4-state clock chain, with J₁, J₂ and J₃

An infinite chain has angles φ that are multiples of 90°. The energy is the sum over i of w = J₁·cos(φᵢ − φᵢ₋₁) + J₂·cos(φᵢ − φᵢ₋₂) + J₃·cos(φᵢ − φᵢ₋₃). Bound the least energy per site, E₀, over all sequences, for (J₁, J₂, J₃) = (5, 1, −2), (1, −1, −1) and (4, 3, 2).

Only the turns φᵢ − φᵢ₋₁ matter. Write each as a digit, in units of 90°. A sequence is a walk v → v′ on 16 states, the last two symbols, and w(x) is the cost of appending x. For any function u, u(v′) − u(v) telescopes, so E₀ ≥ min [w + u(v′) − u(v)] over all steps. Any cycle's mean cost is an upper bound, and the best u reaches the minimum mean cycle.

For (5, 1, −2), no step is cheaper than appending 2 to 20, so E₀ ≥ −5 − 1 − 2 = −8. Howard's policy iteration chooses one step p from each state, at first the cheapest. It keeps the best cycle, reroutes the states that miss it, and solves u(v) = w − (cycle mean) + u(v′) along p. The next round takes the steps of least w + u(v′). The table gives each round's p, after rerouting, and its u.

v | w(0) | w(1) | w(2) | w(3) | p₁ | u₁ | p₂ | u₂
00 | 4 | 0 | −4 | 0 | 2 | −6 | 2 | 0
01 | 5 | 1 | −5 | −1 | 2 | −5 | 2 | 1
02 | 6 | 0 | −6 | 0 | 2 | −4 | 2 | 0
03 | 5 | −1 | −5 | 1 | 2 | −5 | 2 | 1
10 | 6 | 2 | −6 | −2 | 2 | −8 | 2 | −2
11 | 7 | −1 | −7 | 1 | 2 | −7 | 2 | −1
12 | 4 | −2 | −4 | 2 | 2 | −2 | 2 | 2
13 | 3 | 1 | −3 | −1 | 2 | −3 | 3 | 2
20 | 8 | 0 | −8 | 0 | 2 | −10 | 2 | −4
21 | 5 | −3 | −5 | 3 | 2 | −5 | 1 | 0
22 | 2 | 0 | −2 | 0 | 2 | 0 | 0 | 2
23 | 5 | 3 | −5 | −3 | 2 | −5 | 3 | 0
30 | 6 | −2 | −6 | 2 | 2 | −8 | 2 | −2
31 | 3 | −1 | −3 | 1 | 2 | −3 | 1 | 2
32 | 4 | 2 | −4 | −2 | 2 | −2 | 2 | 2
33 | 7 | 1 | −7 | −1 | 2 | −7 | 2 | −1

Gaps are relative to the full range of the energy per site, from the minimum to the maximum mean cycle, 8.
Round 1: repeating (2) gives E₀ ≤ −2. The worst step, 22 → 20, gives E₀ ≥ 2 − 10 = −8, a gap of 75%.
Round 2: repeating (202) gives E₀ ≤ −4. Take u = u₂. Then no excess Δ = w + u(v′) − u(v) + 4 is negative:

v | u | Δ(0) | Δ(1) | Δ(2) | Δ(3)
00 | 0 | 8 | 5 | 0 | 5
01 | 1 | 6 | 3 | 0 | 4
02 | 0 | 6 | 4 | 0 | 4
03 | 1 | 6 | 4 | 0 | 3
10 | −2 | 12 | 9 | 0 | 5
11 | −1 | 10 | 3 | 0 | 8
12 | 2 | 2 | 0 | 0 | 4
13 | 2 | 3 | 5 | 1 | 0
20 | −4 | 16 | 9 | 0 | 9
21 | 0 | 7 | 0 | 1 | 9
22 | 2 | 0 | 2 | 2 | 2
23 | 0 | 7 | 9 | 1 | 0
30 | −2 | 12 | 5 | 0 | 9
31 | 2 | 3 | 0 | 1 | 5
32 | 2 | 2 | 4 | 0 | 0
33 | −1 | 10 | 8 | 0 | 3

Δ vanishes along 22 → 20 → 02 → 22, which repeats (022), so E₀ = (3J₃ − J₁ − J₂)/3 = −4. The only other such cycles, (112) and (233), share no state with it or each other, so there is no residual entropy. Now vary J₂ alone. As E₀ is concave, certificates at the crossings and limits (not shown) prove the whole table.

a ground state | E₀ | range
(2) | J₂ − 3 | J₂ ≤ −1/2
(022) | (−11 − J₂)/3 | −1/2 ≤ J₂ ≤ 11/2
(1) | −J₂ | J₂ ≥ 11/2

For (1, −1, −1), no step is cheaper than appending 2 to 02, so E₀ ≥ −1 − 1 − 1 = −3.

v | w(0) | w(1) | w(2) | w(3) | p₁ | u₁ | p₂ | u₂
00 | −1 | 0 | 1 | 0 | 0 | 0 | 0 | 0
01 | 1 | 2 | −1 | −2 | 3 | 1 | 3 | 1
02 | 3 | 0 | −3 | 0 | 1 | 4 | 2 | 2
03 | 1 | −2 | −1 | 2 | 1 | 1 | 1 | 1
10 | 0 | 1 | 0 | −1 | 0 | 1 | 0 | 1
11 | 2 | 1 | −2 | −1 | 3 | 2 | 3 | 2
12 | 2 | −1 | −2 | 1 | 1 | 3 | 1 | 3
13 | 0 | −1 | 0 | 1 | 0 | 2 | 0 | 2
20 | 1 | 0 | −1 | 0 | 0 | 2 | 0 | 2
21 | 1 | 0 | −1 | 0 | 0 | 3 | 0 | 3
22 | 1 | 0 | −1 | 0 | 0 | 4 | 0 | 4
23 | 1 | 0 | −1 | 0 | 0 | 3 | 0 | 3
30 | 0 | −1 | 0 | 1 | 0 | 1 | 0 | 1
31 | 0 | 1 | 0 | −1 | 3 | 2 | 3 | 2
32 | 2 | 1 | −2 | −1 | 3 | 3 | 3 | 3
33 | 2 | −1 | −2 | 1 | 1 | 2 | 1 | 2

Gaps are relative to the full range, 8/3.
Round 1: repeating (0) gives E₀ ≤ −1. The worst step, 02 → 22, gives E₀ ≥ −3 + 4 − 4 = −3, a gap of 75%.
Round 2: repeating (0) gives E₀ ≤ −1. Take u = u₂. Then no excess Δ = w + u(v′) − u(v) + 1 is negative:

v | u | Δ(0) | Δ(1) | Δ(2) | Δ(3)
00 | 0 | 0 | 2 | 4 | 2
01 | 1 | 2 | 4 | 2 | 0
02 | 2 | 4 | 2 | 0 | 2
03 | 1 | 2 | 0 | 2 | 4
10 | 1 | 0 | 2 | 2 | 0
11 | 2 | 2 | 2 | 0 | 0
12 | 3 | 2 | 0 | 0 | 2
13 | 2 | 0 | 0 | 2 | 2
20 | 2 | 0 | 0 | 0 | 0
21 | 3 | 0 | 0 | 0 | 0
22 | 4 | 0 | 0 | 0 | 0
23 | 3 | 0 | 0 | 0 | 0
30 | 1 | 0 | 0 | 2 | 2
31 | 2 | 0 | 2 | 2 | 0
32 | 3 | 2 | 2 | 0 | 0
33 | 2 | 2 | 0 | 0 | 2

Δ vanishes along 00 → 00, which repeats (0), so E₀ = J₁ + J₂ + J₃ = −1. Other cycles, such as (2), (12), (13) and (23), have no excess either. In all, 25 steps on 16 states lie on such cycles. The largest eigenvalue of their adjacency matrix is the root 2.1479 of x³ − x² − 2x − 1, whose logarithm, 0.764, is the residual entropy per site. Now vary J₂ alone.

a ground state | E₀ | range
(0) | J₂ | J₂ ≤ −1
(022) | (−4 − J₂)/3 | −1 ≤ J₂ ≤ 2
(1) | −J₂ | J₂ ≥ 2

For (4, 3, 2), no step is cheaper than appending 2 to 00, so E₀ ≥ −4 − 3 − 2 = −9.

v | w(0) | w(1) | w(2) | w(3) | p₁ | u₁ | p₂ | u₂
00 | 9 | 0 | −9 | 0 | 2 | −6 | 2 | −6
01 | 4 | −5 | −4 | 5 | 1 | −1 | 1 | −1
02 | −1 | 0 | 1 | 0 | 0 | 0 | 0 | 0
03 | 4 | 5 | −4 | −5 | 3 | −1 | 3 | −1
10 | 7 | −2 | −7 | 2 | 2 | −4 | 2 | −4
11 | 2 | −3 | −2 | 3 | 0 | 1 | 0 | 1
12 | 1 | 2 | −1 | −2 | 0 | 2 | 0 | 2
13 | 6 | 3 | −6 | −3 | 3 | 1 | 2 | −1
20 | 5 | 0 | −5 | 0 | 2 | −2 | 2 | −2
21 | 4 | −1 | −4 | 1 | 2 | 1 | 2 | 1
22 | 3 | 0 | −3 | 0 | 0 | 4 | 0 | 4
23 | 4 | 1 | −4 | −1 | 2 | 1 | 2 | 1
30 | 7 | 2 | −7 | −2 | 2 | −4 | 2 | −4
31 | 6 | −3 | −6 | 3 | 1 | 1 | 2 | −1
32 | 1 | −2 | −1 | 2 | 1 | 2 | 1 | 2
33 | 2 | 3 | −2 | −3 | 0 | 1 | 0 | 1

Gaps are relative to the full range, 12.
Round 1: repeating (02) gives E₀ ≤ −3. A worst step, 13 → 32, gives E₀ ≥ −6 + 2 − 1 = −5, a gap of 17%.
Round 2: repeating (02) gives E₀ ≤ −3. Take u = u₂. Then no excess Δ = w + u(v′) − u(v) + 3 is negative:

v | u | Δ(0) | Δ(1) | Δ(2) | Δ(3)
00 | −6 | 12 | 8 | 0 | 8
01 | −1 | 4 | 0 | 2 | 8
02 | 0 | 0 | 4 | 8 | 4
03 | −1 | 4 | 8 | 2 | 0
10 | −4 | 8 | 4 | 0 | 8
11 | 1 | 0 | 0 | 2 | 4
12 | 2 | 0 | 4 | 4 | 0
13 | −1 | 6 | 6 | 0 | 2
20 | −2 | 4 | 4 | 0 | 4
21 | 1 | 2 | 2 | 0 | 2
22 | 4 | 0 | 0 | 0 | 0
23 | 1 | 2 | 2 | 0 | 2
30 | −4 | 8 | 8 | 0 | 4
31 | −1 | 6 | 2 | 0 | 6
32 | 2 | 0 | 0 | 4 | 4
33 | 1 | 0 | 4 | 2 | 0

Δ vanishes along 11 → 11, which repeats (1), so E₀ = −J₂ = −3. The only other such cycles, (2), (3), (02) and (1232), share no state with it or each other, so there is no residual entropy. Now vary J₃ alone.

a ground state | E₀ | range
(022) | (3J₃ − 7)/3 | J₃ ≤ −2/3
(1) | −3 | −2/3 ≤ J₃ ≤ 2
(2) | −1 − J₃ | J₃ ≥ 2